Ground-state bootstrap of a chain of double wells

On the whole of ℝ³, with ħ = 1, H = ½(p_x² + p_y² + p_z²) + V and
  V = −2(x² + y² + z²) + (x⁴ + y⁴ + z⁴) + 2(x²y² + y²z²).
Bound the ground energy E₀ on both sides.

Bounds, including derived ones, are rounded outwards (lower ones down, upper ones up). Widths and growth factors come from the printed numbers, and keep two significant digits.

Expanded, V = x⁴ + 2x²y² + y⁴ + 2y²z² + z⁴ − 2x² − 2y² − 2z². The ground state is invariant under z → −z, y → −y, x → −x and (x, z) → (z, x). The partial derivatives of V are
  V_x = 4x³ + 4xy² − 4x
  V_y = 4x²y + 4y³ + 4yz² − 4y
  V_z = 4y²z + 4z³ − 4z
Stationarity, ⟨[H, O]⟩ = 0, gives
  O = xp_x: ⟨p_x²⟩ = 4⟨x⁴⟩ + 4⟨x²y²⟩ − 4⟨x²⟩
  O = yp_y: ⟨p_y²⟩ = 4⟨x²y²⟩ + 4⟨y⁴⟩ + 4⟨y²z²⟩ − 4⟨y²⟩
So E₀ = ⟨ε⟩, with ε = 3x⁴ + 6x²y² + 3y⁴ + 6y²z² + 3z⁴ − 4x² − 4y² − 4z².

Every state has ⟨O†O⟩ ≥ 0, and the ground state also has ⟨O†[H, O]⟩ ≥ 0, as O cannot lower its energy. For O = ∂_x + W, with a polynomial W, these are ⟨P⟩ ≥ 0 and ⟨N⟩ ≥ 0, where
  P = xV_x + W² − W_x, N = ½V_xx − 2WV_x + 0.5|∇W|², and likewise in the other variables.

From below:
  O = ∂_x + 0.6x: P₁ = 4x⁴ + 4x²y² − 3.64x² − 0.6
  O = ∂_y + 1.5y: P₂ = 4x²y² + 4y⁴ + 4y²z² − 1.75y² − 1.5
  O = ∂_z + 0.6z: P₃ = 4y²z² + 4z⁴ − 3.64z² − 0.6
  ε − 0.5P₁ − 0.5P₂ − 0.5P₃ = x⁴ + 2x²y² + y⁴ + 2y²z² + z⁴ − 2.18x² − 3.125y² − 2.18z² + 1.35
This equals −1.14 + 0.6x²y² + 0.6y²z² + vᵀGv, where the positive pivots of G's Gaussian elimination show that it is a sum of squares:
  v = (z², y², x², 1), G = [1, 0.7, 0, −1.09; 0.7, 1, 0.7, −1.5625; 0, 0.7, 1, −1.09; −1.09, −1.5625, −1.09, 2.49], pivots ≈ 1.0, 0.51, 0.039, 0.047
Hence E₀ ≥ −1.14.

From above:
  O = ∂_x + 2.5x: N₄ = −20x⁴ − 20x²y² + 26x² + 2y² + 1.125
  O = ∂_y + 3.4y: N₅ = −27.2x²y² − 27.2y⁴ − 27.2y²z² + 2x² + 33.2y² + 2z² + 3.78
  O = ∂_z + 2.5z: N₆ = −20y²z² − 20z⁴ + 2y² + 26z² + 1.125
  −ε − 0.154N₄ − 0.116N₅ − 0.154N₆ = 0.08x⁴ + 0.2352x²y² + 0.1552y⁴ + 0.2352y²z² + 0.08z⁴ − 0.236x² − 0.4672y² − 0.236z² − 0.78498
This equals −1.16 + 0.08x²y² + 0.08y²z² + vᵀGv:
  v = (z², y², x², 1), G = [0.08, 0.0776, 0, −0.118; 0.0776, 0.1552, 0.0776, −0.2336; 0, 0.0776, 0.08, −0.118; −0.118, −0.2336, −0.118, 0.37502], pivots ≈ 0.080, 0.080, 0.0047, 0.022
Hence E₀ ≤ 1.16.

Give weight 1 to x, y and z and weight 2 to each momentum. Both conditions, for all O up to a total weight, and stationarity, for products of two such O, form a semidefinite program in the moments. Its least and greatest ⟨H⟩ bound E₀, and its duals are checked exactly. The width between the bounds is relative to the zero-point energy, E₀ − min V ≈ 2.37.

constraints | free moments | lower | upper | width | seconds
⟨V⟩ with position moments only | 6 | −2.0001 | none | — | 0.05
weight 2, without ⟨O†[H, O]⟩ ≥ 0 | 6 | −1.05 | none | — | 0.06
weight 2 (13 operators) | 6 | −1.05 | 1.14 | 0.92 | 0.1
weight 3 (32 operators) | 14 | 0.330 | 0.79 | 0.19 | 0.2
weight 4 (71 operators) | 27 | 0.37053 | 0.405 | 0.015 | 0.4
weight 5 (140 operators) | 49 | 0.3709942 | 0.37120 | 8.7×10⁻⁵ | 1
weight 6 (259 operators) | 81 | 0.37099902 | 0.3710010 | 8.4×10⁻⁷ | 6
weight 7 (448 operators) | 131 | 0.37099909 | 0.37099912 | 1.3×10⁻⁸ | 42

Trial states give E₀ ≤ 0.416 (Hartree product) and E₀ ≤ 0.37099921 (24 oscillator states a variable). The bootstrap's upper bound passes the first at weight 4.

With constraints left out at weight 5, each bound's distance from the opposite end of the best interval, [0.37099909, 0.37099912], grows by the factor in brackets:

restriction | lower | upper
momenta appear in no product | 0.307 (×13000) | 0.99 (×3100)
no O above weight 2 mixes variables | 0.301 (×14000) | 0.70 (×1600)
⟨O†O⟩ only without momenta | 0.3670 (×810) | 0.392 (×100)
⟨O†[H, O]⟩ ≥ 0 only to weight 4, stationarity kept | 0.37053 (×95) | 0.405 (×170)
no O of weight 5 acts on x or z | 0.37055 (×91) | 0.403 (×160)

The same constraints bound other means. The further columns are uncertified.

mean of | certified at weight 5 | a loose optimum at weight 2, without ⟨O†[H, O]⟩ ≥ 0 | Hartree product state
x² | [0.45033, 0.45041] | 0.8462 | 0.44
y² | [0.32540, 0.32547] | 0.34 | 0.30
x²y² | [0.12389, 0.12394] | 0 within 10⁻⁴ | 0.13
x²z² | [0.20745, 0.20766] | 0.92 | 0.20
x⁴ | [0.48874, 0.48885] | 0.9201 | 0.47
p_x² | [0.64929, 0.64947] | 0.30 | 0.65

The loose optimum has ⟨x⁴⟩/⟨x²⟩² = 1.28, while the true ratio is in [2.409, 2.411]. The covariance of x² and y² is in [−0.02271, −0.02259], so they are anticorrelated. O = x − 0.11x³ − 0.08xy² + 0.01xz² has zero mean, ⟨O[H, O]⟩ ≤ 0.3616 and ⟨O²⟩ ≥ 0.3385, so E₁ − E₀ ≤ 1.069 (diagonalization gives 1.063).